Choosing moments to bound the energy of a seven-site cluster with 16 bonds in the attractive Hubbard model

The seven sites have one orbital each, and the 16 bonds are 1–2–…–7, 1–3, 1–5, 1–7, 2–5, 2–6, 3–6, 3–7, 4–6, 4–7 and 5–7. The Hamiltonian is H = −t Σ hᵢⱼ + U Σ nᵢ↑nᵢ↓, where hᵢⱼ = Σσ (c†ᵢσ cⱼσ + h.c.) hops along a bond. Here t = −1 and U = −4, so energies are in units of |t|.

E₀ is the lowest energy of this finite lattice model with nine electrons. Which of 11 families of constraints raise a lower bound on it most?

Bounds are rounded outwards (lower ones down, upper ones up), and in the table of candidates, shares between 1.5% and 2% are rounded down. Unless stated otherwise, gaps and percentages come from the printed numbers.

The one-electron levels are −2.243, −2, −1.084, 0 (twice), 0.713 and 4.614, so nine free electrons leave an open shell, with three in the two orbitals at 0, at a total of −10.65. With the interaction, the best determinant found gives E₀ ≤ −22.826, and a Lanczos vector of spin 1/2 over 735 determinants gives E₀ ≤ −23.511. Their difference, 0.685, serves as the correlation energy.

A ground state chosen with total Sᶻ = ½ makes the matrix ⟨A†B⟩ positive semidefinite for A, B in any list of operators, and has ⟨A†(Σnᵢ − 9)⟩ = ⟨A†(Sᶻ − ½)⟩ = 0, so the least ⟨H⟩ under these conditions is a lower bound. The first list has 1, cᵢσ, nᵢ, nᵢ↑nᵢ↓, cᵢ↑cᵢ↓, the spins Sᵢ and their adjoints. Averaging over the four permutations of the sites that preserve H leaves 133 unknown moments, and the bound is −26.654, which up to rounding is the free value plus U for four pairs. No state has the optimal moments found. They make site 4 empty, single and double with probabilities p₀ = 0.4297, p₁ = 0.0002 and p₂ = 0.5701, for which Cauchy–Schwarz limits √(⟨h₃₄⟩² + ⟨h₄₅⟩² + ⟨h₄₆⟩² + ⟨h₄₇⟩²) to √(8p₁)(√p₀ + √p₂) = 0.06, yet they have √(0.461² + 0.461² + 1.111² + 1.111²) = 1.70.

At site 1 the equations of motion are
  [c₁↑, H] = c₂↑ + c₃↑ + c₅↑ + c₇↑ − 4n₁↓c₁↑,
  [n₁↓c₁↑, H] = −4n₁↓c₁↑ + (n₁↓c₂↑ − S⁻₁c₂↓ + c†₂↓c₁↑c₁↓) + (n₁↓c₃↑ − S⁻₁c₃↓ + c†₃↓c₁↑c₁↓) + (n₁↓c₅↑ − S⁻₁c₅↓ + c†₅↓c₁↑c₁↓) + (n₁↓c₇↑ − S⁻₁c₇↓ + c†₇↓c₁↑c₁↓).
They suggest some of these 11 candidates, each taken together with adjoints, spin-rotated images and i ↔ j:
- Hubbard operators: nᵢ↓cᵢ↑ on the 7 sites
- hops: Σσ c†ᵢσ cⱼσ on the 16 bonds
- singlet pairs: cᵢ↑cⱼ↓ − cᵢ↓cⱼ↑ on the 16 bonds
- spin-dressed electrons: Sᶻᵢcⱼ↑ + S⁻ᵢcⱼ↓ on the 16 bonds
- charge-dressed electrons: nᵢcⱼ↑ on the 16 bonds
- pair-dressed holes: c†ⱼ↓cᵢ↑cᵢ↓ on the 16 bonds
- spin-dressed Hubbard operators: Sᶻᵢ(nⱼ↓ − ½)cⱼ↑ + S⁻ᵢ(nⱼ↑ − ½)cⱼ↓ on the 16 bonds
- distant pair dressings: c†ₖ↓cᵢ↑cᵢ↓ on the 5 pairs i, k two bonds apart
- distant hops: c†ᵢσ cₖσ′ on the 5 pairs i, k two bonds apart
- three-site density matrices: ρ ⪰ 0 on the 32 connected triples
- stationarity conditions: ⟨[H, A†B]⟩ = 0, true of any eigenstate, for A and B of the form cᵢ↑ or nᵢ↓cᵢ↑

Each round tries every candidate left. The table gives the share of the remaining gap that it closes, and the best is kept. A row ends when its family is kept. We stop after five rounds. Figures for sets whose bounds aren't printed use unrounded values.

candidate | round 1 | round 2 | round 3 | round 4 | round 5
Hubbard operators | 65%
hops | 25% | 0% | 3% | 1% | 1%
singlet pairs | 0% | 0% | 1.5% | 0.3% | 0%
spin-dressed electrons | 34% | 12% | 18% | 20% | 29%
charge-dressed electrons | 0.2% | 29% | 22%
pair-dressed holes | 0% | 17% | 16% | 37%
spin-dressed Hubbard operators | 6% | 4% | 4% | 10% | 8%
distant pair dressings | 0% | 33% | 19% | 29% | 35%
distant hops | 1% | 4% | 5% | 8% | 11%
three-site density matrices | 55% | 57%
stationarity conditions | 0% | 1% | 6% | 3% | 6%

round | added | moments | largest block | seconds for the kept set | E₀ ≥ | gap/correlation energy
1 | Hubbard operators | 187 | 11 | 0.08 | −24.598 | 159%
2 | three-site density matrices | 1918 | 11 | 4.2 | −23.976 | 68%
3 | charge-dressed electrons | 2054 | 20 | 5.6 | −23.875 | 53%
4 | pair-dressed holes | 2420 | 32 | 12 | −23.740 | 33%
5 | distant pair dressings | 2590 | 37 | 12 | −23.660 | 22%

The distant pair dressings work together with the Hubbard operators: they raise the bound by under 0.001 in round 1, but by 0.361 in round 2. Once the Hubbard operators are in, the gain from spin-dressed electrons falls from 1.081 to 0.127. Leaving one family out of the final set multiplies its gap by 6.1 (Hubbard operators), 1.46 (three-site density matrices), 1.91 (charge-dressed electrons), 1.74 (pair-dressed holes) and 1.54 (distant pair dressings).

Here are some uncertified moments of the optima found, beside the symmetry-averaged trial state's. Spin correlations are left out where the energy needn't fix them yet.

moment | round 1 | round 2 | round 5 | trial state
⟨n₁⟩ | 1.178 | 1.069 | 1.012 | 0.896
⟨n₃⟩ | 1.242 | 1.460 | 1.547 | 1.735
⟨n₄⟩ | 1.317 | 1.173 | 1.147 | 1.058
⟨n₆⟩ | 1.422 | 1.384 | 1.368 | 1.340
⟨n₁↑n₁↓⟩ | 0.464 | 0.389 | 0.345 | 0.263
⟨n₃↑n₃↓⟩ | 0.513 | 0.614 | 0.660 | 0.769
⟨n₄↑n₄↓⟩ | 0.539 | 0.449 | 0.422 | 0.368
⟨n₆↑n₆↓⟩ | 0.599 | 0.552 | 0.533 | 0.500
⟨h₁₂⟩ | −0.861 | −0.880 | −0.912 | −0.941
⟨h₁₃⟩ | −0.604 | −0.576 | −0.551 | −0.530
⟨h₁₇⟩ | −0.514 | −0.529 | −0.535 | −0.583
⟨h₃₄⟩ | −0.498 | −0.483 | −0.474 | −0.471
⟨h₃₆⟩ | −0.591 | −0.570 | −0.562 | −0.556
⟨S₁·S₂⟩ | – | −0.038 | −0.039 | −0.035
⟨S₁·S₃⟩ | – | −0.018 | −0.021 | −0.021
⟨S₁·S₇⟩ | – | −0.014 | −0.016 | −0.018
⟨S₃·S₄⟩ | – | −0.014 | −0.015 | −0.019

The mean occupations per one-electron orbital, each rounded on its own, are:

level | round 1 | round 2 | round 5 | trial state
−2.243 | 1.985 | 1.948 | 1.946 | 1.950
−2.000 | 1.976 | 1.935 | 1.923 | 1.916
−1.084 | 1.907 | 1.882 | 1.879 | 1.882
0.000 | 1.221 | 1.373 | 1.409 | 1.498
0.713 | 0.655 | 0.441 | 0.365 | 0.184
4.614 | 0.036 | 0.049 | 0.070 | 0.071

With the multipliers checked in interval arithmetic, the families kept give −23.660 ≤ E₀ ≤ −23.511. For other values of U, here is the bracket with the first list and Hubbard operators, and the share of it that one more family closes. Families that would need 1800 moments or more in the original model are left out.

U | −8 | −2 | 1 | 2 | 4 | 8 | 16
E₀ ≤ | −37.886 | −16.852 | −7.921 | −5.336 | −0.483 | 8.516 | 25.407
E₀ ≥ | −39.671 | −17.339 | −8.067 | −5.742 | −1.334 | 7.206 | 23.822
hops | 0% | 0% | 0% | 0% | 0% | 0% | 0%
singlet pairs | 0% | 0% | 0% | 0% | 0% | <0.1% | 0%
spin-dressed electrons | 9% | 19% | 74% | 74% | 71% | 67% | 63%
charge-dressed electrons | 26% | 39% | 43% | 27% | 19% | 18% | 17%
pair-dressed holes | 16% | 24% | 28% | 13% | 8% | 7% | 6%
spin-dressed Hubbard operators | 3% | 6% | 17% | 11% | 10% | 14% | 25%
distant pair dressings | 29% | 39% | 41% | 38% | 32% | 26% | 20%
distant hops | 4% | 4% | 0% | 0.3% | 1% | 1% | 2%
stationarity conditions | 2% | 1% | 3% | 2% | 2% | 2% | 1%